Effective mass along ∇y from the ground state's density, in a base-centred orthorhombic lattice with space group Cmm2

In the infinite continuum, H = −∇² + (∇²√ρ)/√ρ has ground state √ρ, where

ρ = 1 + 0.25 C₁ − 0.3 C₂ + 0.5 C₃
C₁ = cos z
C₂ = sin z
C₃ = cos x cos y cos z

The coordinates are the phases of the reciprocal basis vectors, in which ∇² = ∂x² + 1.5∂y² + 0.5∂z². For small k along ∇y the lowest band is φ|k|². Bound φ = m/m*, which is also a mean-field condensate's superfluid fraction at this density.

Bounds are rounded outwards (lower ones down, upper ones up). Percentages come from the printed numbers.

For periodic u, the state √ρ exp(iκ(y + u)) has energy κ²J, where J = ⟨ρ|∇(y + u)|²⟩ is a mean over the cell. The best u is exact to order κ², so φ = min J/1.5. Subdividing the cell proves 0.19 ≤ ρ ≤ 1.81, so φ ≥ 0.19. By Cauchy–Schwarz, any conserved current also gives a lower bound. A uniform one gives φ ≥ 1/⟨1/ρ⟩ ≥ 0.87, and straight streamlines (Leggett) the mean of each line's harmonic mean, φ ≥ 0.96. At fixed y, ρ averages to 1, so no u(y) improves on φ ≤ 1.

Any u has a residual r = ∇·ρ∇(y + u), and correcting it would lower J by exactly ⟨r (−∇·ρ∇)⁻¹ r⟩. Replacing ρ there by its extremes puts the minimum between J − R/0.19 and J − R/1.81, where R = ⟨r (−∇²)⁻¹ r⟩. These eight waves are needed, with −∇²f = tf:

wave | t | mean square
f₁ = cos x sin y cos z | 3 | 1/8
f₂ = cos x sin y | 2.5 | 1/4
f₃ = cos x sin y sin 2z | 4.5 | 1/8
f₄ = cos x sin y cos 2z | 4.5 | 1/8
f₅ = sin 2y | 6 | 1/2
f₆ = sin 2y cos 2z | 8 | 1/4
f₇ = cos 2x sin 2y | 10 | 1/4
f₈ = cos 2x sin 2y cos 2z | 12 | 1/8

∇y·∇C₁ = 0, ∇y·∇C₂ = 0 and ∇y·∇C₃ = −1.5 f₁. So u = 0 has r = −0.75 f₁ and R = 0.75²×(1/8)/3 ≈ 0.0234375, giving 0.917 ≤ φ ≤ 0.992, which gains nothing from below. Next vary u in f₁.

−∇·(C₁∇f₁) = (5/4) f₂ + (7/4) f₄
−∇·(C₂∇f₁) = (7/4) f₃
−∇·(C₃∇f₁) = (3/8) f₅ + (1/2) f₆ + (5/8) f₇ + (3/4) f₈

With coefficient c₁, J = 1.5 + 0.1875 c₁ + 0.375 c₁². Near its minimum, u = −0.25 f₁ has J ≈ 1.47656 and
r = 0.078125 f₂ − 0.13125 f₃ + 0.109375 f₄ + 0.046875 f₅ + 0.0625 f₆ + 0.078125 f₇ + 0.09375 f₈.
Then R ≈ 0.00197 (its largest parts being 31% from f₂, 24% from f₃ and 17% from f₄), so 0.9774 ≤ φ ≤ 0.9837. The best u has the symmetry of ∇y·∇ρ, and all such waves up to a cutoff give:

symmetrized waves in u | J/1.5 ≤ | φ ≥ | φ ≤ | width/(1 − φ) | time
3 with t ≤ 3 | 0.9840 | 0.9788 | 0.9835 | 27% | 1 ms
8 with t ≤ 6.5 | 0.9832 | 0.9814 | 0.9830 | 9.3% | 19 ms
20 with t ≤ 10.5 | 0.98286 | 0.98231 | 0.98281 | 2.9% | 1 ms
45 with t ≤ 18.5 | 0.982725 | 0.982668 | 0.982719 | 0.29% | 4 ms
102 with t ≤ 30.5 | 0.9827078 | 0.9827026 | 0.9827073 | 0.027% | 6 ms
227 with t ≤ 54 | 0.98270617 | 0.98270579 | 0.98270613 | 0.0020% | 19 ms

So 1.01759821 ≤ m*/m ≤ 1.01759857. Second order in ρ − 1 gives 1 − 0.0234375/1.5, which is provably too high, by about 9.7% of 1 − φ. Along ∇x, φ lies in [0.9885, 0.9886], so that direction is lighter. Along ∇z, φ lies in [0.9133, 0.9134], so that direction is heavier.

Changing the modulation gives:

ρ | second order | certified φ
1 + 0.125 C₁ − 0.15 C₂ + 0.25 C₃ | 0.9961 | [0.9960, 0.9961]
1 − 0.3 C₂ + 0.5 C₃ | 0.9844 | [0.9836, 0.9837]
1 + 0.25 C₁ + 0.5 C₃ | 0.9844 | [0.9831, 0.9832]
1 + 0.25 C₁ − 0.3 C₂ | 1 | 1